Rydberg blockade on a 14-site patch of the honeycomb lattice, at detuning Δ = 0

14 atoms sit on a triangular grid of spacing 1 (dots are empty):
   1   2
 3   .   4
   5   6
 7   .   8
   9  10
11   .  12
  13  14
A radius of 1.9 blockades 38 pairs. No such pair may be doubly excited. In units of half the Rabi frequency, H = −Σ σˣᵢ − Δk on the allowed configurations, where k counts excited atoms and Δ = 0. Bound the lowest energy E₀.

Bounds, including those on Hψ/ψ, ⟨k⟩ and the cliques' levels, are rounded outwards (lower ones down, upper ones up). Widths come from the printed bounds.

Keeping the blockade only inside the cliques {1,2,3}, {4,5,6,8}, {7,9,10,11}, {12,13,14} enlarges the space, which can only lower the energy. Each clique is then a superatom whose drive grows as √size, with lowest level −√4 = −2 and −√3 > −1.733, so E₀ ≥ −2×2 − 2×1.733 = −7.466.

Off-diagonal elements are ≤ 0, so E₀ ≥ min Hψ/ψ for any ψ > 0 (Barta). The N(k) configurations with k excitations leave at most F(k) atoms free to be excited. Take ψ = 0.53ᵏ. Then Hψ/ψ (last column) is lowest for an excited set that leaves the most free:
k | N | such a set | its free atoms | F | −k/0.53 − 0.53F ≥
0 | 1 | {} | {1…14} | 14 | −7.42
1 | 14 | {1} | {6…14} | 9 | −6.66
2 | 53 | {3,4} | {9…14} | 6 | −6.96
3 | 54 | {1,7,8} | {13,14} | 2 | −6.73
4 | 11 | {1,6,9,14} | {} | 0 | −7.55
So this ψ gives E₀ ≥ −7.55. From above, ψ = 0.45ᵏ weights the rows by N×0.2025ᵏ ≈ 1, 2.84, 2.17, 0.448, 0.0185. The unrounded weights give ⟨k⟩ ≥ 1.328, so E₀ ≤ −(2/0.45)⟨k⟩ ≤ −5.90.

Now let ψ be any function of k. Barta gives E₀ ≥ −6.88 if every ratio r(k) = ψ(k+1)/ψ(k) has F(k)r(k) ≤ 6.88 − k/r(k−1). Rounding each down:
  r(0) = 6.88/14 → 0.491
  r(1) = (6.88 − 1/0.491)/9 → 0.538
  r(2) = (6.88 − 2/0.538)/6 → 0.527
  r(3) = (6.88 − 3/0.527)/2 → 0.593
and finally 6.88 − 4/0.593 ≈ 0.13 ≥ 0. This is a tridiagonal eigenproblem with squared off-diagonals (k+1)F(k) = 14, 18, 18, 8. Rayleigh's upper bound replaces F(k) by its mean (k+1)N(k+1)/N(k), giving 14, 2²×53/14 ≈ 15.1, 3²×54/53 ≈ 9.17, 4²×11/54 ≈ 3.26.

Or each excited atom brings its own factor:
atoms | neighbours | factor | true occupation ≈
1, 2, 13, 14 | 1: {2,3,4,5} | 0.6 | 0.14
3, 4, 11, 12 | 3: {1,2,5,6,7} | 0.54 | 0.10
7, 8 | 7: {3,5,6,9,10,11} | 0.49 | 0.13
5, 6, 9, 10 | 5: {1,3,4,6,7,8,9} | 0.49 | 0.06
Of the 133 configurations, none is worse than the first of these three:
  none excited, all free: −4×0.6 − 4×0.54 − 6×0.49 ≥ −7.500
  {1,7,8,13} excited, none free: −2/0.6 − 2/0.49 ≥ −7.415
  {2,5,10,13} excited, none free: −2/0.6 − 2/0.49 ≥ −7.415
So E₀ ≥ −7.500, against −7.55 with one factor.

Barta's and Rayleigh's bounds, each optimized separately, with parameters counted after symmetry and widths relative to the 6.0045 that driving provably gains:
  ψ(k), from the two tridiagonal eigenvalues (4 parameters): [−6.8738, −5.9356], 16%
  a factor per excited atom (4 parameters): [−7.4563, −5.9567], 25%
  × a function of k (7 parameters): [−6.7144, −5.9764], 12%
  × a factor per free atom (11 parameters): [−6.0988, −6.0027], 1.6%
  × pair factors at distance 2 in the blockade graph (17 parameters): [−6.0386, −6.0039], 0.58%
  eigenvector (all 133 configurations): [−6.0046, −6.0045]

Eigenvectors also give E₀ ≥ −5.6522 at Δ = −0.25 and −6.3893 at 0.25. By concavity in Δ, the ground state's ⟨k⟩ lies between 4(6.0045 − 5.6522) = 1.4092 and 4(6.3893 − 6.0045) = 1.5392.